Weighted clusters for the spin-1/2 Heisenberg model on the line graph of the simple cubic lattice, J = (1, 0.6)

Spins 1/2 sit on the infinite line graph of the simple cubic lattice (a site on each of its bonds, with two sites joined if those bonds meet). Its 3D cell has three sites (A1 to A3), and A2(0,1,0) is A2 shifted by (0,1,0) cells. Each cell's 15 bonds form two symmetry classes:
class 1, J₁ = 1: A1–A2, A1–A2(0,1,0), A1–A2(0,0,1), A1–A2(0,1,1), A1–A3, A1–A3(1,0,0), A1–A3(0,1,0), A1–A3(1,1,0), A2–A3, A2–A3(1,0,0), A2–A3(0,0,−1), A2–A3(1,0,−1) (making a connected net)
class 2, J₂ = 0.6: A1–A1(0,1,0), A2–A2(0,0,1), A3–A3(1,0,0) (making chains)
H = Σ J Sᵢ·Sⱼ counts each bond once, with ħ = 1. Bound the ground-state energy per site, e.

Bounds are rounded outwards (lower ones down, upper ones up), and a tiny safety margin can shift even round values. Gaps and percentages come from the printed numbers.

Let c₁, c₂ be the means of ⟨S·S⟩ over each class. Then e = 4c₁ + 0.6 c₂. Adding angular momenta shows 3c₁ ≥ −3/4 on a triangle (A1, A2, A3) and 8c₁ + 2c₂ ≥ −3/2 on a 5-site simplex (A1, A2, A3, A1(0,−1,0), A3(1,0,0)). Multiplying by 8/15 and 0.3 and summing gives e ≥ −0.8500.

Any state bounds e from above. These repeat a unit along the given cell vectors, perhaps with commuting or disjoint gates on top, so that interval arithmetic can evaluate them on the infinite lattice.
optimized unit | repeated by | e ≤
three unentangled spins | (1,0,0) (0,1,0) (0,0,1) | −0.35 + 10⁻⁶
three spins with 15 commuting gates exp(−iθSᶻSᶻ), one a bond, in local axes | (1,0,0) (0,1,0) (0,0,1) | −0.4978
one 12-site cluster | (1,1,0) (1,0,−2) (1,−1,0) | −0.4642
one 12-site cluster joined by three 4-site gates | (1,1,0) (1,0,−2) (1,−1,0) | −0.5130

For Anderson's cluster bound, spread one cell's total couplings, 12 for c₁ and 1.8 for c₂, over the matching terms in a cluster, to make an operator W. Averaged over its symmetry copies, ⟨W⟩ = 3e in the ground state, so e ≥ λ/3 for its lowest eigenvalue λ. The weights can be tuned, and other terms added with weights that cancel over equivalent places, since neither changes that average. These are six of 50 clusters tried with tuned weights, each the best trade-off of bound and simplicity in its size range, except IV, picked as a weaker contrast:
I, a 5-site simplex: A1, A2, A3, A1(0,−1,0), A3(1,0,0)
II, a class-1 triangle with five of its 18 neighbours: A1, A2, A3, A2(0,0,1), A1(0,−1,0), A3(1,0,0), A1(0,0,−1), A3(0,0,−1)
III, A1 with its ten neighbours: A1, A1(0,1,0), A1(0,−1,0), A2, A3, A2(0,1,0), A2(0,0,1), A3(1,0,0), A3(0,1,0), A2(0,1,1), A3(1,1,0)
IV, a class-2 bond with ten of its 14 neighbours: A1, A1(0,1,0), A1(0,−1,0), A1(0,2,0), A2, A3, A2(0,0,1), A3(1,0,0), A2(0,2,0), A3(0,2,0), A2(0,2,1), A3(1,2,0)
V, A1 with its ten neighbours and two further sites: A1, A1(0,1,0), A1(0,−1,0), A1(0,2,0), A1(0,−2,0), A2, A3, A2(0,1,0), A2(0,0,1), A3(1,0,0), A3(0,1,0), A2(0,1,1), A3(1,1,0)
VI, a tetrahedron with two of its 22 neighbours and ten further sites: A1, A2, A1(0,−1,0), A2(0,0,1), A3, A3(1,0,0), A3(−1,0,0), A3(2,0,0), A1(1,0,0), A1(−1,0,0), A2(1,0,0), A2(−1,0,0), A1(1,−1,0), A1(−1,−1,0), A2(1,0,1), A2(−1,0,1)

The table has certified lower bounds on e, with the number of free weights in brackets. The gap is from a row's best bound to the best trial state's energy, relative to that energy's magnitude, 0.5130.
cluster | sites | bonds by class | equal weights | tuned weights | added pair terms | added four-site terms | gap | seconds
I | 5 | 8+2 | −0.8501 | −0.8501 (1) | none free | none free | 66% | <0.1
II | 8 | 15+3 | −0.8501 | −0.7289 (9) | −0.7289 (10) | −0.7116 (59) | 39% | 0.2
III | 11 | 24+6 | −0.7572 | −0.6553 (3) | none free | −0.6305 (9) | 23% | 0.5
IV | 12 | 24+7 | −0.8755 | −0.7860 (4) | none free | −0.7814 (10) | 52% | 0.9
V | 13 | 24+8 | −0.8149 | −0.6553 (4) | −0.6553 (6) | −0.6300 (28) | 23% | 3
VI | 16 | 36+9 | −0.7594 | −0.6500 (7) | −0.6498 (8) | not run | 27% | 12
On V, tuned weights close 53% of the gap from −0.8149, added pair terms none and added four-site terms 8.4%. The 11 sites of III beat the 12 of IV by 0.1509.

Number the sites of III from 1 to 11. Each row's terms share its weight evenly.
for | terms | equal weight | mean in a ground state of that W | tuned weight
c₁ | 1–4, 1–5, 1–6, 1–7, 1–8, 1–9, 1–10, 1–11 | 4 | −0.172 | 8.79
c₁ | 2–6, 2–9, 2–10, 2–11, 3–4, 3–5, 3–7, 3–8 | 4 | −0.249 | 0.78
c₁ | 4–5, 4–8, 5–7, 6–9, 6–11, 7–8, 9–10, 10–11 | 4 | −0.250 | 2.43
c₂ | 1–2, 1–3 | 0.6 | 0.189 | 0.59
c₂ | 4–7, 5–8, 6–10, 9–11 | 1.2 | 0.250 | 1.21
Equal weights let c₁ be −0.250 on 4–5 but −0.172 on the equivalent 1–4. Tuning gives these two terms the weights 0.30 and 1.1, and both means become −0.194 in a mixture of the tuned W's lowest states. For total Sᶻ = 1/2, 3/2, 5/2, 7/2, 9/2, W's lowest levels are −1.9666, −1.9666, −1.9666, −1.8700, −1.7689, and no other sector goes below the least of them. With these rounded weights, interval Cholesky factorization proves W ≥ −1.9667, so e ≥ −0.6556. The table's −0.6553 comes from a separate certificate, with the weights tuned to seven decimals.

The best lower bound is the table's entry for V with added four-site terms, whose certificate isn't printed. So −0.6300 ≤ e ≤ −0.5130, which is 0.1630 to 0.2800 below the unentangled state's −0.35.
uncertified mean | optimum of cluster V | best trial state | difference × coefficient in e
c₁ | −0.1808 | −0.1440 | 0.1472
c₂ | 0.1555 | 0.1050 | −0.0303
The last column adds up to 0.1169, which differs from cluster V's gap of 0.1170 owing to rounding.

Retuning cluster V, without added terms, at other values of J₂ gives these bounds, beside its uncertified means:
J₂ | e ≥ | c₁ | c₂
0 | −0.7966 | −0.20 | 0.24
0.2 | −0.7481 | −0.20 | 0.24
0.4 | −0.6999 | −0.20 | 0.24
0.8 | −0.6208 | −0.18 | 0.14
1 | −0.6001 | −0.11 | −0.16
1.4 | −0.7506 | −0.05 | −0.39
Used as a trial state at another J₂, the original ground state has energy e + (c₂)(J₂ − 0.6), which can't be below that row's bound. Since e ≤ −0.5130, J₂ = 1 gives c₂ ≥ (−0.6001 + 0.5130)/0.4 ≥ −0.218.